Free energy of the hard-core lattice gas on a three-dimensional net with coordination 2, 3, 4 and 5

The infinite net has sites A, B, C and D in each cell (x,y,z). The bonds are A–B, A–D, A–D(−1,0,−1), B–C(0,−1,0), C–D, C–D(−1,0,0), C–D(0,0,−1) and their translates, where a bare letter means cell 0. Each site holds n = 0 or 1 particles. The Boltzmann weight has a factor (1 − nᵢnⱼ) for each bond and (1/2)^nᵢ for each site. Z sums these weights on a box of N sites with free boundaries. Bound p = lim (ln Z)/N, which is −βf per site.

Bounds are rounded outwards (lower ones down, upper ones up), and the gaps between them come from the printed numbers.

Give the states 0, 1 independent probabilities (2/3, 1/3) on A and C; (1, 0) on B and D, which breaks no exclusion. By Gibbs–Bogoliubov, p is at least any state's entropy plus its mean log weight, here 0.3183 + (1/6) ln(1/2), so p ≥ 0.2027.

Order the sites by z, then y, then x, then letter, and write the weight as a product of one factor W per site, which depends on that site and on a few earlier ones, its shield. Summing over the last site turns its W into a number R(shield), and so on backwards, so each site multiplies Z by between min R and max R. Moving a positive factor from some sites in one W to their translates in another leaves p unchanged, and can make R more even. Each site is numbered 0, and its shield 1, 2, … is the first k of its list, but always includes those before the semicolon, with which it interacts.
A: D(−1,0,−1); C(0,−1,0), D(−1,0,0), D(1,0,−1), D(0,0,−1), D(2,0,−1), D(−2,0,0), D(0,1,−1), D(1,−1,0), D(−1,1,−1)
B: A, C(0,−1,0);
C: D(−1,0,0), D(0,0,−1); A, D(1,0,−1), D(−1,1,−1), D(0,1,−1), D(2,0,−1), D(−2,0,0), D(1,1,−1), D(1,−1,0)
D: C, A; D(1,0,−1), D(−1,0,0), D(2,0,−1), D(−2,0,0), D(0,0,−1), D(0,1,−1), D(1,−1,0), C(1,−1,0)
States that break an exclusion within the shield cannot occur, and are left out.

With nothing moved, only the sites that interact with site 0 matter.
A: W = (1 − n₀n₁) · (1/2)^n₀, so R(0) = 1 + 1/2 = 3/2, R(1) = 1.
B: W = (1 − n₀n₁)(1 − n₀n₂) · (1/2)^n₀, so R(00) = 1 + 1/2 = 3/2, R(01) = R(10) = R(11) = 1.
C: W = (1 − n₀n₁)(1 − n₀n₂) · (1/2)^n₀, so R(00) = 1 + 1/2 = 3/2, R(01) = R(10) = R(11) = 1.
D: W = (1 − n₀n₁)(1 − n₀n₂) · (1/2)^n₀, so R(00) = 1 + 1/2 = 3/2, R(01) = R(10) = R(11) = 1.
Hence 1 × 1 × 1 × 1 ≤ e^(4p) ≤ 3/2 × 3/2 × 3/2 × 3/2, and 0.000 ≤ p ≤ 0.406.

At k = 1, move factors from 1 of A to 0 of D; 1 of B to 0 of A; 2 of B to 0 of C; 1 of C to 0 of D; 2 of C to 0 of D; 2 of D to 0 of A and 1 of D to 0 of C.
A: W = (1 − n₀n₁) · (1/2)^n₀ · (4/3)^n₁ · (9/11)^n₀ · (7/8)^n₀, so R(0) = 1 + 63/176 = 239/176, R(1) = 4/3.
B: W = (1 − n₀n₁)(1 − n₀n₂) · (1/2)^n₀ · (11/9)^(n₁ + n₂), so R(00) = 1 + 1/2 = 3/2, R(01) = R(10) = 11/9, R(11) = 121/81.
C: W = (1 − n₀n₁)(1 − n₀n₂) · (1/2)^n₀ · (9/11)^n₀ · (7/6)^(n₁ + n₂) · (7/8)^n₀, so R(00) = 1 + 63/176 = 239/176, R(01) = R(10) = 7/6, R(11) = 49/36.
D: W = (1 − n₀n₁)(1 − n₀n₂) · (1/2)^n₀ · (3/4)^n₀ · (6/7)^(2n₀) · (8/7)^(n₁ + n₂), so R(00) = 1 + 27/98 = 125/98, R(01) = R(10) = 8/7, R(11) = 64/49.
Hence 4/3 × 11/9 × 7/6 × 8/7 ≤ e^(4p) ≤ 239/176 × 3/2 × 49/36 × 64/49, and 0.194 ≤ p ≤ 0.322.

At k = 2, move factors from 1 of A to 0 of D; 1 of B to 0 of A; 2 of B to 0 of C; 1 of C to 0 of D; 2 of C to 0 of D; 2 of D to 0 of A; 1 of D to 0 of C and 1,2 of B to 0,2 of A.
A: W = (1 − n₀n₁) · (1/2)^n₀ · (10/7)^n₁ · (2/3)^(n₀ − n₀n₂) · (7/8)^n₀, so R(00) = 1 + 7/24 = 31/24, R(01) = 1 + 7/16 = 23/16, R(10) = R(11) = 10/7.
B: W = (1 − n₀n₁)(1 − n₀n₂) · (1/2)^n₀ · (3/2)^(n₁ − n₁n₂ + n₂), and R = 1 + 1/2 = 3/2 always.
C: W = (1 − n₀n₁)(1 − n₀n₂) · (1/2)^n₀ · (2/3)^n₀ · (8/7)^(−n₀ + n₁ + n₂), so R(00) = 1 + 7/24 = 31/24, R(01) = R(10) = 8/7, R(11) = 64/49.
D: W = (1 − n₀n₁)(1 − n₀n₂) · (1/2)^n₀ · (7/10)^n₀ · (7/8)^(2n₀ − n₁ − n₂), so R(00) = 1 + 0.268 = 1.268, R(01) = R(10) = 1.143, R(11) = 1.306.
Hence, rounding outwards, 31/24 × 3/2 × 8/7 × 1.142 ≤ e^(4p) ≤ 23/16 × 3/2 × 64/49 × 1.307, and 0.231 ≤ p ≤ 0.326.

Next, arbitrary moved factors are optimized for each side separately, the lower one by a local search. The upper bound is then the Markov entropy decomposition, which replaces the entropy per site by that of a site given its shield. Gaps are relative to Δ ≈ 0.282, the midpoint of the best bounds.
k | shield states | p ≥ | p ≤ | gap/Δ | time
1 | 14 | 0.274 | 0.316 | 15% | 0.2 s
2 | 16 | 0.276 | 0.301 | 8.9% | 0.2 s
3 | 28 | 0.2769 | 0.2835 | 2.3% | 0.2 s
4 | 48 | 0.2779 | 0.2835 | 2.0% | 0.2 s
6 | 180 | 0.2811 | 0.2827 | 0.57% | 0.4 s
8 | 676 | 0.28132 | 0.28230 | 0.35% | 0.8 s
10 | 2,532 | 0.28158 | 0.28179 | 0.074% | 6 s

The Bethe approximation, 0.28162, is not excluded by the bounds. At k = 6, the upper bound is 0.406 with nothing moved, 0.3157 with one-site factors, 0.2829 with pairs and 0.2827 with triples, as with all factors.

The local distribution that attains the k = 10 upper bound has, uncertified, ⟨nᵢ⟩ = 0.184, against 0.167 in the product state. With the weight (1/2)^(nᵢ) changed to w^(nᵢ), the bounds on p are these.
w | product state ≥ | k = 6 ≥ | k = 6 ≤
1/5 | 0.091 | 0.14663 | 0.14680
1/3 | 0.143 | 0.21377 | 0.21437
2/5 | 0.168 | 0.24247 | 0.24339
1/2 | 0.202 | 0.2811 | 0.2827
3/5 | 0.235 | 0.3155 | 0.3178
2/3 | 0.255 | 0.3367 | 0.3395
4/5 | 0.293 | 0.3752 | 0.3791